Ising three-leg ladder, with J₁, J₂, J₃, J₄, J₅, J₆ and h

Each cell of an infinite three-leg ladder has spins a, b and c, each ±1. A prime marks a spin of the previous cell. The energy is the sum over cells of w = J₁(ab + bc) + J₂(aa′ + cc′) + J₃bb′ + J₄(ab′ + bc′) + J₅(aba′b′ + bcb′c′) + J₆(ac′ + ca′) − h(a + b + c). Bound the least energy per cell, E₀, over all sequences, for (J₁, J₂, J₃, J₄, J₅, J₆, h) = (3, −1, 2, 3, 1, 1, 1), (2, 1, 1, −2, 2, −1, 2) and (3, −2, 1, −5, 2, 1, 4).

A sequence is a walk v → v′ on 8 states, the last cell, and w(x) is the cost of appending x. For any function u, u(v′) − u(v) telescopes, so E₀ ≥ min [w + u(v′) − u(v)] over all steps. Any cycle's mean cost is an upper bound, and the best u reaches the minimum mean cycle.

For (3, −1, 2, 3, 1, 1, 1), no step is cheaper than appending ++− to +−−, so E₀ ≥ −2 − 2 − 6 − 2 − 2 − 1 = −15. Howard's policy iteration chooses one step p from each state, at first the cheapest. It keeps the best cycle, reroutes the states that miss it, and solves u(v) = w − (cycle mean) + u(v′) along p. The next round takes the steps of least w + u(v′). The table gives each round's p, after rerouting, and its u.

v | w(+++) | w(++−) | w(+−+) | w(+−−) | w(−++) | w(−+−) | w(−−+) | w(−−−) | p₁ | u₁ | p₂ | u₂ | p₃ | u₃
+++ | 13 | 7 | −11 | −1 | 1 | −5 | −7 | 3 | +−+ | −2 | +−+ | −1 | +−+ | −1
++− | 5 | −1 | −3 | −1 | −3 | −9 | 5 | 7 | −+− | −2 | −+− | 0 | −+− | 0
+−+ | −1 | −3 | −9 | −3 | 3 | 1 | 3 | 9 | +−+ | 0 | +−− | 2/3 | +−− | 2/3
+−− | −5 | −15 | −5 | 1 | 3 | −7 | 11 | 17 | ++− | −8 | ++− | −17/3 | ++− | −17/3
−++ | 11 | 9 | −9 | 5 | −1 | −3 | −13 | 1 | −−+ | −6 | −−+ | −14/3 | −−+ | −14/3
−+− | 3 | 1 | −1 | 5 | −5 | −7 | −1 | 5 | −++ | −2 | −++ | −1/3 | −++ | −1/3
−−+ | 1 | 3 | −11 | −1 | −3 | −1 | 1 | 11 | +−+ | −2 | +−+ | −1 | +−+ | −1
−−− | −3 | −9 | −7 | 3 | −3 | −9 | 9 | 19 | ++− | −2 | ++− | 1/3 | −+− | 0

Gaps are relative to the full range of the energy per cell, from the minimum to the maximum mean cycle, 85/3.
Round 1: repeating (+−+) gives E₀ ≤ −9. The worst step, +−+ → +−−, gives E₀ ≥ −3 − 8 = −11, a gap of 7.1%.
Round 2: repeating (−+− −++ −−+ +−+ +−− ++−) gives E₀ ≤ −28/3. The worst step, −−− → −+−, gives E₀ ≥ −9 − 1/3 − 1/3 = −29/3, a gap of 1.2%.
Round 3: repeating (−+− −++ −−+ +−+ +−− ++−) gives E₀ ≤ −28/3. Take u = u₃. Then no excess Δ = w + u(v′) − u(v) + 28/3 is negative:

v | u | Δ(+++) | Δ(++−) | Δ(+−+) | Δ(+−−) | Δ(−++) | Δ(−+−) | Δ(−−+) | Δ(−−−)
+++ | −1 | 67/3 | 52/3 | 0 | 11/3 | 20/3 | 5 | 7/3 | 40/3
++− | 0 | 40/3 | 25/3 | 7 | 8/3 | 5/3 | 0 | 40/3 | 49/3
+−+ | 2/3 | 20/3 | 17/3 | 1/3 | 0 | 7 | 28/3 | 32/3 | 53/3
+−− | −17/3 | 9 | 0 | 32/3 | 31/3 | 40/3 | 23/3 | 25 | 32
−++ | −14/3 | 24 | 23 | 17/3 | 40/3 | 25/3 | 32/3 | 0 | 15
−+− | −1/3 | 35/3 | 32/3 | 28/3 | 9 | 0 | 7/3 | 23/3 | 44/3
−−+ | −1 | 31/3 | 40/3 | 0 | 11/3 | 8/3 | 9 | 31/3 | 64/3
−−− | 0 | 16/3 | 1/3 | 3 | 20/3 | 5/3 | 0 | 52/3 | 85/3

Δ vanishes along +−− → ++− → −+− → −++ → −−+ → +−+ → +−−, which repeats (++− −+− −++ −−+ +−+ +−−), so E₀ = (2J₂ + J₃ − 2J₁ − 6J₄ − 2J₅ − 2J₆)/3 = −28/3. No other cycle ties. A cheapest fault, …(++− −+− −++ −−+ +−+ +−−) ++− −+− −++ −−+ +−+ +−+ +−− (++− −+− −++ −−+ +−+ +−−)…, pays 1/3 on +−+ → +−+. Now vary J₂ alone. As E₀ is concave, certificates at the crossings and limits (not shown) prove the whole table.

a ground state | E₀ | range
(+−+) | 2J₂ − 7 | J₂ ≤ −5/4
(++− −+− −++ −−+ +−+ +−−) | (2J₂ − 26)/3 | −5/4 ≤ J₂ ≤ 1/4
(++− −++ −−+ +−+ +−−) | (2J₂ − 43)/5 | 1/4 ≤ J₂ ≤ 3/2
(++− −++ −−+ +−−) | −8 | 3/2 ≤ J₂ ≤ 5/2
(+++ −+−) | −3 − 2J₂ | J₂ ≥ 5/2

For (2, 1, 1, −2, 2, −1, 2), no step is cheaper than appending ++− to −++, so E₀ ≥ −2 + 1 − 4 − 4 − 2 − 2 = −13.

v | w(+++) | w(++−) | w(+−+) | w(+−−) | w(−++) | w(−+−) | w(−−+) | w(−−−) | p₁ | u₁ | p₂ | u₂
+++ | −1 | −5 | −11 | 1 | −1 | −5 | 5 | 17 | +−+ | 0 | +−+ | 0
++− | −1 | 7 | −11 | −3 | −5 | 3 | 1 | 9 | +−+ | 0 | +−+ | 0
+−+ | −7 | −3 | 3 | 7 | −7 | −3 | 3 | 7 | +++ | 2 | −++ | 2/3
+−− | 1 | 1 | −5 | 11 | −3 | −3 | −9 | 7 | −−+ | −2 | −−+ | 2
−++ | −5 | −13 | −7 | 1 | 7 | −1 | 5 | 13 | ++− | −4 | ++− | −8/3
−+− | −5 | −1 | −7 | −3 | 3 | 7 | 1 | 5 | +−+ | 4 | +−+ | 4
−−+ | −3 | −3 | −1 | −1 | −7 | −7 | 11 | 11 | −++ | −2 | −++ | 2/3
−−− | 5 | 1 | −9 | 3 | −3 | −7 | −1 | 11 | +−+ | 2 | +−+ | 2

Gaps are relative to the full range, 64/3.
Round 1: repeating (+−+ +++) gives E₀ ≤ −9. The worst step, +−+ → −++, gives E₀ ≥ −7 − 4 − 2 = −13, a gap of 19%.
Round 2: repeating (+−+ −++ ++−) gives E₀ ≤ −31/3. Take u = u₂. Then no excess Δ = w + u(v′) − u(v) + 31/3 is negative:

v | u | Δ(+++) | Δ(++−) | Δ(+−+) | Δ(+−−) | Δ(−++) | Δ(−+−) | Δ(−−+) | Δ(−−−)
+++ | 0 | 28/3 | 16/3 | 0 | 40/3 | 20/3 | 28/3 | 16 | 88/3
++− | 0 | 28/3 | 52/3 | 0 | 28/3 | 8/3 | 52/3 | 12 | 64/3
+−+ | 2/3 | 8/3 | 20/3 | 40/3 | 56/3 | 0 | 32/3 | 40/3 | 56/3
+−− | 2 | 28/3 | 28/3 | 4 | 64/3 | 8/3 | 28/3 | 0 | 52/3
−++ | −8/3 | 8 | 0 | 20/3 | 16 | 52/3 | 16 | 56/3 | 28
−+− | 4 | 4/3 | 16/3 | 0 | 16/3 | 20/3 | 52/3 | 8 | 40/3
−−+ | 2/3 | 20/3 | 20/3 | 28/3 | 32/3 | 0 | 20/3 | 64/3 | 68/3
−−− | 2 | 40/3 | 28/3 | 0 | 40/3 | 8/3 | 16/3 | 8 | 64/3

Δ vanishes along −++ → ++− → +−+ → −++, which repeats (++− +−+ −++), so E₀ = (6J₄ + 2J₆ − 2J₁ − 2J₂ − J₃ − 2J₅ − 3h)/3 = −31/3. No other cycle ties. A cheapest fault, …(++− +−+ −++) ++− −++ (++− +−+ −++)…, pays 8/3 on ++− → −++. Now vary h ≥ 0 alone.

a ground state | E₀ | range
(++− +−+ −++) | (−25 − 3h)/3 | 0 ≤ h ≤ 10/3
(+++ +−+) | −5 − 2h | 10/3 ≤ h ≤ 10
(+++) | 5 − 3h | h ≥ 10

For (3, −2, 1, −5, 2, 1, 4), no step is cheaper than appending −++ to −−+, so E₀ ≥ −4 − 1 − 10 − 4 − 2 − 4 = −25.

v | w(+++) | w(++−) | w(+−+) | w(+−−) | w(−++) | w(−+−) | w(−−+) | w(−−−) | p₁ | u₁ | p₂ | u₂
+++ | −13 | −13 | −17 | 3 | −3 | −3 | 13 | 33 | +−+ | 0 | ++− | 0
++− | −5 | −5 | −21 | −17 | 9 | 9 | 13 | 17 | +−+ | −4 | +−+ | −3
+−+ | −13 | −5 | 3 | 15 | −15 | −7 | 5 | 17 | −++ | 4/3 | −++ | 2
+−− | 3 | −5 | −9 | 3 | 5 | −3 | −3 | 9 | +−+ | 8 | −−+ | 5
−++ | −15 | −11 | −11 | 13 | −5 | −1 | 3 | 27 | +++ | 2/3 | +++ | 1
−+− | −7 | −3 | −15 | −7 | 7 | 11 | 3 | 11 | +−+ | 2 | +−+ | 3
−−+ | −7 | 5 | 1 | 17 | −25 | −13 | 3 | 19 | −++ | −26/3 | −++ | −8
−−− | 9 | 5 | −11 | 5 | −5 | −9 | −5 | 11 | +−+ | 6 | −−+ | 3

Gaps are relative to the full range, 37.
Round 1: repeating (+−+ −++ +++) gives E₀ ≤ −47/3. A worst step, +−− → −−+, gives E₀ ≥ −3 − 26/3 − 8 = −59/3, a gap of 11%.
Round 2: repeating (++− +−+ −++ +++) gives E₀ ≤ −16. Take u = u₂. Then no excess Δ = w + u(v′) − u(v) + 16 is negative:

v | u | Δ(+++) | Δ(++−) | Δ(+−+) | Δ(+−−) | Δ(−++) | Δ(−+−) | Δ(−−+) | Δ(−−−)
+++ | 0 | 3 | 0 | 1 | 24 | 14 | 16 | 21 | 52
++− | −3 | 14 | 11 | 0 | 7 | 29 | 31 | 24 | 39
+−+ | 2 | 1 | 6 | 19 | 34 | 0 | 10 | 11 | 34
+−− | 5 | 14 | 3 | 4 | 19 | 17 | 11 | 0 | 23
−++ | 1 | 0 | 1 | 6 | 33 | 11 | 17 | 10 | 45
−+− | 3 | 6 | 7 | 0 | 11 | 21 | 27 | 8 | 27
−−+ | −8 | 17 | 26 | 27 | 46 | 0 | 14 | 19 | 46
−−− | 3 | 22 | 15 | 4 | 23 | 9 | 7 | 0 | 27

Δ vanishes along −++ → +++ → ++− → +−+ → −++, which repeats (+++ ++− +−+ −++), so E₀ = (4J₄ − 3h)/2 = −16. No other cycle ties. A cheapest fault, …(+++ ++− +−+ −++) +++ +−+ −++ (+++ ++− +−+ −++)…, pays 1 on +++ → +−+. Now vary h ≥ 0 alone.

a ground state | E₀ | range
(++− +−− −−+ −++) | −14 | 0 ≤ h ≤ 7/3
(++− +−+ −++) | (−35 − 3h)/3 | 7/3 ≤ h ≤ 10/3
(+++ ++− +−+ −++) | (−20 − 3h)/2 | 10/3 ≤ h ≤ 6
(+++) | −1 − 3h | h ≥ 6